A moment bootstrap for the Hubbard model on the square lattice with flux π at n = 1

Spin-½ electrons move on an infinite two-dimensional lattice with sites A and B in each cell. Each cell's bonds, with the far end's cell offset in brackets, are of two types:
  α: A–B, B–A(1,0), with t = 1
  β: A–A(0,1), with t = 1; B–B(0,1), with t = −1
Each site has four bonds.

  H = −Σ_bonds t T_ij + Σ_sites (U/2) q_i²,

with T_ij = Σ_σ (c†_iσ c_jσ + h.c.) and q_i = n_i − 1. Here U = 6. There is n = 1 electron per site, and e is the ground-state energy per site. Which families of operators raise the lower bound on e most?

Bounds on e are rounded outwards (lower ones down, upper ones up), and a tiny safety margin can shift even round values. Gaps and percentages come from the rounded bounds.

For any operators O_a, the matrix ⟨O_a† O_b⟩ is positive semidefinite. The expectation values (moments) of a ground state averaged over the symmetries of H, particle–hole included, obey this. So the least energy of all symmetric moments that do, and that have the given density, is a lower bound, which a sum of squares certifies. Symmetries may change signs of c, so within a type a hopping on a bond of opposite t counts with a minus sign. Sites are named by position, so B10 is site B of cell (1,0). The equation of motion
  [c↑(A11), H] = −[c↑(B01) + c↑(A10) + c↑(B11) + c↑(A12)] + 6(n↓(A11) − ½) c↑(A11)
suggests which O to try.

Positive density matrices on single bonds, kept throughout, give e ≥ −2.7721. At that optimum the amplitudes g = ⟨c†_i↑ c_j↑⟩ around a site have Σg² = 4 × 0.4682² ≈ 0.877, above Pauli's limit ⟨n↑⟩(1 − ⟨n↑⟩) = 0.500 × 0.500 ≈ 0.250. Operators are taken from windows: those of radius 0 to 2, counted in bonds, around the sites A00 B00 A01 B01 A02 hold 5, 14 and 27 sites. Taking as O every c_i and c†_i in the largest window gives −1.7473. That optimum has Σg² = 4 × 0.242² ≈ 0.234. The site is empty, spin up, spin down or doubly occupied with probabilities 0.031, 0.469, 0.469 and 0.031, for which Cauchy–Schwarz allows 0.469(√0.031 + √0.031)² ≈ 0.058, so no state has these moments. Adding b_iσ = (2n_i,−σ − 1)c_iσ gives −0.9679. With windows of radius 0, 1 and 2 this bound is −1.3723, −0.9850 and −0.9679.

Upper bounds come from trial states. Uncorrelated sites, filled at random so as to minimize just the on-site terms, have energy 0. A Hartree–Fock state in a doubled cell (local spins up to 0.39, hardly any net spin) gives e ≤ −0.6479. Separate strips holding 7/8 of the bonds, in matrix-product states of bond dimension 120, give e ≤ −0.6904. A gap is the distance from a lower bound to −0.6904, relative to the energy 0.6904 gained over the uncorrelated sites.

Each round now tries every remaining family and keeps the best. One-site operators fill the window of radius 2, and the others that of radius 1, which has 19 bonds. Here a pair i, j is a bond; a triple i, j, k is any three connected sites; l is two bonds from i; S is the spin. Adjoints and all spin components are included. The 4-site ρ is the density matrix of the sites A00 B00 A01 B01. A ground state also has ⟨[H, O]⟩ = 0, which is tried for number-conserving O of low degree whose equation needs no new moments. Trials above a size limit were skipped. Each entry is the rise of the rounded lower bound, in percent of the distance 0.2775 from −0.9679 to the upper bound, and 0 stands for anything under 0.05.
family | new moments at first | round 1 | round 2 | round 3
{n_i, n_i², S_i, c†_i c_j} | 241 | 0 | 0 | 0
{c_i c_i, c_i c_j} | 91 | 0 | 0 | 0
q_i c_j | 121 | 15.2 | 0.4 | 0.3
S_i c_j | 166 | 35.1 | kept | kept
c†_i c_j c_j | 120 | 2.1 | 0.1 | 0.1
S_i S_j | 87 | 0 | 0 | 0
S_i b_j | 166 | 24.1 | 6.2 | kept
q_i q_j c_k | 936 | 0 | 0 | not tried
S_i c_l | 382 | 3.0 | 3.4 | 5.0
S_i S_l | 182 | 0 | 0 | 0
4-site ρ | 160 | 0 | 0.1 | 0.4
⟨[H, O]⟩ = 0 | 0 | 0 | 0 | 0
Most of what S_i b_j offered in round 1 is also supplied by S_i c_j. Most of what q_i c_j offered in round 1 is also supplied by S_i c_j.

In the ladder each row adds to those above it. The last columns are some uncertified means at one optimum. Sums and limits use their unrounded values.
added | moments | largest matrix | seconds for this solve alone | lower bound | gap | q_i² | T_ij on α | T_ij on β | S_i·S_j on α | S_i·S_j on β | Σg² | its Cauchy–Schwarz limit
bonds only | 13 | 4 | <0.1 | −2.7721 | 302% | 0.324 | 1.873 | 1.873 | −0.507 | −0.507 | 0.877 | 0.219
c_i | 28 | 27 | <0.1 | −1.7473 | 153% | 0.062 | 0.967 | 0.967 | −0.703 | −0.703 | 0.234 | 0.058
b_i | 57 | 54 | <0.1 | −0.9679 | 40% | 0.188 | 0.769 | 0.763 | −0.403 | −0.401 | 0.147 | 0.153
S_i c_j | 223 | 92 | 0.2 | −0.8704 | 26% | 0.217 | 0.770 | 0.752 | −0.224 | −0.216 | 0.145 | 0.170
S_i b_j | 515 | 130 | 1 | −0.8533 | 24% | 0.228 | 0.778 | 0.758 | −0.222 | −0.215 | 0.147 | 0.176
S_i c_l | 1296 | 186 | 4 | −0.8393 | 22% | 0.230 | 0.777 | 0.753 | −0.214 | −0.207 | 0.146 | 0.177
A spin with four neighbours has Σ_j S_i·S_j ≥ −1.5. In the row 'b_i', a site holds a spin with probability 0.812, which allows −1.218, yet the sum is −1.608. The later rows respect this to 0.01.

From the bound −0.8393 after round 3, leaving out c_i costs 0.5604; b_i costs 0.4216; S_i c_j costs 0.0252; S_i b_j costs 0.0218; S_i c_l costs 0.0140.

The gap 0.1489 of the best bound splits among the terms of H by the difference of their uncertified means (each T as on the first bond of its type):
term | coefficient per site | mean in the bound | in the best trial state | part of the gap
q_i² | 3 | 0.2302 | 0.2099 | −0.061
T_ij on α bonds | −1 | 0.7771 | 0.6773 | 0.100
T_ij on β bonds | −1 | 0.7529 | 0.6428 | 0.110

Result: −0.8393 ≤ e ≤ −0.6904, a gap of 22%. The best mean-field energy found, −0.6479, is too high by 0.0425 to 0.1914.